Building the Kantorovich potential of three electrons on 6 sites of a Lieb lattice

A finite lattice model has three electrons, at most one per site. The sites are A (1,0), B (1,1), C (0,2), D (1,2), E (2,2), F (1,3):

    A
    B
  C D E
    F

The gate-screened pair energy 100(1/r − 1/√(r² + 4)) is rounded to w = 55, 30, 15, 11, 6 at squared distances r² = 1, 2, 4, 5, 9. The mean occupations are ρ = A 0.3, B 0.9, C 0.3, D 0.4, E 0.2, F 0.9. A plan is a mixture of configurations (lists of occupied sites) with these means, and V is the least mean repulsion of any plan. No quantum state with these occupations has less.

The pair energies are
   B  C  D  E  F
A 55 11 15 11  6
B    30 55 30 15
C       55 15 30
D          55 55
E             30

Given any potential u on the sites, call a configuration's repulsion minus its sum of u its net energy. If c is the lowest of the 20 net energies, averaging gives V ≥ c + Σ u_i ρ_i. Start from the Hartree potential Σ_{j≠i} w_ij ρ_j, rounded: u = A 66, B 67, C 82, D 131, E 84, F 52. The lowest is ADE, with c = 81 − 66 − 131 − 84 = −200, so V ≥ −200 + 220.7 = 20.7.

If every lowest configuration has at most k electrons in a set S, but ρ(S) > k, raising u on S by δ gains δ(ρ(S) − k), until a fuller configuration ties. Each step scans many sets for an S with a large gain. It lists the configurations that are lowest, then one that ties with them soonest and its present net energy.
1. S = BF has ρ = 1.8 but gets none from ADE. ADF has 1 there, at 76 − 66 − 131 − 52 = −173, so δ = 27. Now u = (66, 94, 82, 131, 84, 79), c = −200, V ≥ 69.3.
2. S = BF has ρ = 1.8 but gets at most 1 from ADE, ADF. BEF has 2 there, at 75 − 94 − 84 − 79 = −182, so δ = 18. Now u = (66, 112, 82, 131, 84, 97), c = −218, V ≥ 83.7.
3. S = AB has ρ = 1.2 but gets 1 from ADF, BEF. ABF has 2 there, at 76 − 66 − 112 − 97 = −199, so δ = 19. Now u = (85, 131, 82, 131, 84, 97), c = −237, V ≥ 87.5.
4. S = ABCDE has ρ = 2.1 but gets 2 from ABF, ADF, BEF. ABD has 3 there, at 125 − 85 − 131 − 131 = −222, so δ = 15. Now u = (100, 146, 97, 146, 99, 97), c = −267, V ≥ 89.
5. S = BCDF has ρ = 2.5 but gets 2 from ABD, ABF, ADF, BCE, BEF. BCF has 3 there, at 75 − 146 − 97 − 97 = −265, so δ = 2. Now u = (100, 148, 99, 148, 99, 99), c = −271, V ≥ 90.
6. S = BDF has ρ = 2.2 but gets at most 2 from ABD, ABF, ADF, BCE, BCF, BEF. BDF has 3 there, at 125 − 148 − 148 − 99 = −270, so δ = 1. Now u = (100, 149, 99, 149, 99, 100), c = −273, V ≥ 90.2.

The lowest configurations can now be mixed into ρ, and such a plan attains the bound:
probability | configuration | repulsion | sum of u
0.3 | BCF | 30 + 15 + 30 = 75 | 348
0.2 | BDF | 55 + 15 + 55 = 125 | 398
0.2 | BEF | 30 + 15 + 30 = 75 | 348
0.1 | ABD | 55 + 15 + 55 = 125 | 398
0.1 | ABF | 55 + 6 + 15 = 76 | 349
0.1 | ADF | 15 + 6 + 55 = 76 | 349
Hence V = 0.3·75 + 0.2·125 + 0.2·75 + 0.1·125 + 0.1·76 + 0.1·76 = 90.2, which is 20.37 below the mean field, Σ_{i<j} w_ij ρ_i ρ_j = 110.57. Relative to that 20.37, the gap was 341% initially, 103% after step 1, 13% after step 3 and 0.98% after step 5.

Other starting points would have given:
trial potential | u, rounded | lowest | V ≥ | gap
zero | 0, 0, 0, 0, 0, 0 | ACE | 37 | 261%
the Fermi–Amaldi potential, 2/3 of Σ_{j≠i} w_ij ρ_j | 44, 45, 55, 87, 56, 35 | ACE | 29.7 | 297%
the potential of ρ less the one unit of charge nearest the site (its own first) | 28, 62, 51, 98, 50, 47 | ADF | 74 | 80%